Grand potential of free fermions on a three-dimensional net with coordination 4 and 5 at T = 1/4

The infinite net has sites A, B, C and D in each cell (r₁,r₂,r₃). The bonds are A–B, A–B(0,1,0), A–B(0,0,−1), A–C, A–C(0,1,−1), B–D, B–D(0,−1,−1), C–D(1,−1,0), C–D(1,0,−1) and their translates, where a bare letter means cell 0. Spinless fermions hop with the one-particle matrix h, whose elements are −1 on every bond, with site energies 2 on A and 0 on B, C, D measured from the chemical potential. With Boltzmann's constant 1, bound W = 1/4 − T ln 2 − Ω, where Ω is the grand potential per site.

Bounds are rounded outwards (lower ones down, upper ones up), and the gaps between them come from the printed numbers.

Over h's eigenvalues ε, Ω = ⟨ε⟩/2 − T⟨ln 2cosh(ε/2T)⟩. So W is the mean of g(x) = (1/4) ln cosh(2√x) over the spectrum of x = h². As a sum of T ln(1 + x/ν²) over Matsubara frequencies ν, g has derivatives of alternating sign. The absolute entries of h map the site weights (4, 3, 2, 2) to (21, 16, 12, 10), at most 6 times as much, so x ≤ 36.

Summing the squares in a row of hᵏ gives the diagonal of h²ᵏ.
At A, h²: 2² + 5×1² = 9; h⁴: 9² + 7×2² + 14×1² = 123; h⁶: 28² + 2×14² + 3×13² + 10×4² + 3×3² + 18×2² + 25×1² = 1967; h⁸: 123² + 2×42² + 40² + 2×38² + 32² + 30² + 6×29² + 2×28² + 4×18² + 2×17² + 12² + 2×10² + 4×8² + 5×6² + 2×5² + 22×4² + 16×3² + 44×2² + 22×1² = 35081.
At B, h²: 5×1² = 5; h⁴: 5² + 5×2² + 14×1² = 59; h⁶: 2×14² + 13² + 2×9² + 6² + 3×3² + 25×2² + 23×1² = 909; h⁸: 59² + 2×42² + 40² + 2×30² + 4×21² + 3×19² + 2×18² + 17² + 4×13² + 12² + 2×10² + 4×8² + 2×7² + 2×6² + 24×4² + 8×3² + 47×2² + 26×1² = 16309.
At C, h²: 4×1² = 4; h⁴: 4² + 4×2² + 10×1² = 42; h⁶: 2×13² + 2×8² + 4² + 18×2² + 28×1² = 582; h⁸: 42² + 2×38² + 2×25² + 3×19² + 2×18² + 17² + 4×13² + 2×8² + 4×6² + 22×4² + 8×3² + 53×2² + 26×1² = 9532.
At D, h²: 4×1² = 4; h⁴: 4² + 2×2² + 10×1² = 34; h⁶: 2×9² + 2×8² + 2×4² + 17×2² + 26×1² = 416; h⁸: 34² + 32² + 30² + 4×18² + 2×17² + 2×13² + 2×12² + 2×8² + 3×6² + 2×5² + 12×4² + 12×3² + 54×2² + 26×1² = 6408.

For k = 0, 1, …, the moments mₖ = ⟨xᵏ⟩ begin 1, 11/2, 129/2, 1937/2, 33665/2, 647931/2, 13427967/2, 293789941/2. The means of (36 − x)xᵏ begin 61/2, 267/2, 2707/2, 36067/2, 564009/2, 9897549/2.

A Gauss, Radau or Lobatto rule replaces the spectrum by a few weighted nodes with the same moments up to order K, fixing none, one or both ends of x's range as nodes. The others are the roots of a polynomial that is orthogonal under the weight which vanishes at those ends. The rule integrates a Hermite interpolant of g, whose remainder has one sign, so rules with a node at 0 give lower bounds and the others upper bounds.
K = 1: Lobatto gives (61/72) g(0) + (11/72) g(36), so W ≥ 0.431.
   Gauss gives g(11/2), so W ≤ 1.000.
K = 2: Radau gives (137/258) g(0) + (121/258) g(129/11), so W ≥ 0.721.
   Radau gives 0.96449 g(267/61) + (137/3858) g(36) ≈ 0.8418 + 0.1004, so W ≤ 0.943.
K = 3: Lobatto gives 0.4815 g(0) + 0.50916 g(2707/267) + 0.0093853 g(36) ≈ 0 + 0.7224 + 0.0265, so W ≥ 0.748.
   Gauss, from the roots of 137x² − 2455x + 4666, gives 0.7545 g(2.161) + 0.2455 g(15.76) ≈ 0.4244 + 0.4448, so W ≤ 0.870.
K = 4: Radau, from the roots of 2333x² − 60221x + 295408, gives 0.38818 g(0) + 0.49547 g(6.586) + 0.11635 g(19.23) ≈ 0 + 0.5499 + 0.2349, so W ≥ 0.784.
   Radau, from the roots of 46919x² − 738659x + 1151020, gives 0.69966 g(1.7536) + 0.2971 g(13.99) + 0.003242 g(36) ≈ 0.3429 + 0.5041 + 0.0092, so W ≤ 0.857.
K = 5: Lobatto, from the roots of 88540x² − 2036809x + 8690149, gives 0.3611 g(0) + 0.4795 g(5.658) + 0.1582 g(17.35) + 0.001204 g(36) ≈ 0 + 0.487 + 0.302 + 0.003, so W ≥ 0.792.
   Gauss, from the roots of 229342x³ − 7578507x² + 58760787x − 56488354, gives 0.58800 g(1.1167) + 0.35405 g(10.108) + 0.05795 g(21.82) ≈ 0.2109 + 0.5015 + 0.1253, so W ≤ 0.838.

Gaps are relative to the last row's midpoint, W ≈ 0.819, and some odd K are skipped.
K | W ≥ | W ≤ | gap/W
6 | 0.805 | 0.834 | 3.5%
7 | 0.807 | 0.827 | 2.4%
8 | 0.812 | 0.826 | 1.7%
10 | 0.8163 | 0.8222 | 0.72%
12 | 0.8176 | 0.8205 | 0.35%
14 | 0.8182 | 0.8197 | 0.18%
These rules and 14 exact moments took 0.5 s. The high-temperature series begins 11/4 − 43/2 + 15496/45 − 457844/63 ≈ −6942, with growing terms. At K = 8, knowing only x ≤ 72 gives W ≤ 0.827, and having no ceiling W ≤ 0.827, which multiply the gap by 1.1 and 1.1.

Now reverse the hopping's sign on the B–D(0,−1,−1) bonds.
At A, h²: 2² + 5×1² = 9; h⁴: 9² + 6×2² + 14×1² = 119; h⁶: 28² + 3×13² + 2×12² + 9×4² + 3² + 14×2² + 27×1² = 1815.
At B, h²: 5×1² = 5; h⁴: 5² + 3×2² + 14×1² = 51; h⁶: 13² + 2×12² + 2×7² + 6² + 3² + 19×2² + 25×1² = 701.
At C, h²: 4×1² = 4; h⁴: 4² + 4×2² + 10×1² = 42; h⁶: 2×13² + 2×8² + 4² + 14×2² + 28×1² = 566.
At D, h²: 4×1² = 4; h⁴: 4² + 2² + 10×1² = 30; h⁶: 2×8² + 2×7² + 4² + 11×2² + 26×1² = 312.
The moments become 1, 11/2, 121/2, 1697/2, 27313/2, 481611/2, …, first differing at m₂. With the same K for both models, it takes K = 7 to prove that this lowers Ω, by W ≥ 0.829 against the old bound, W ≤ 0.827.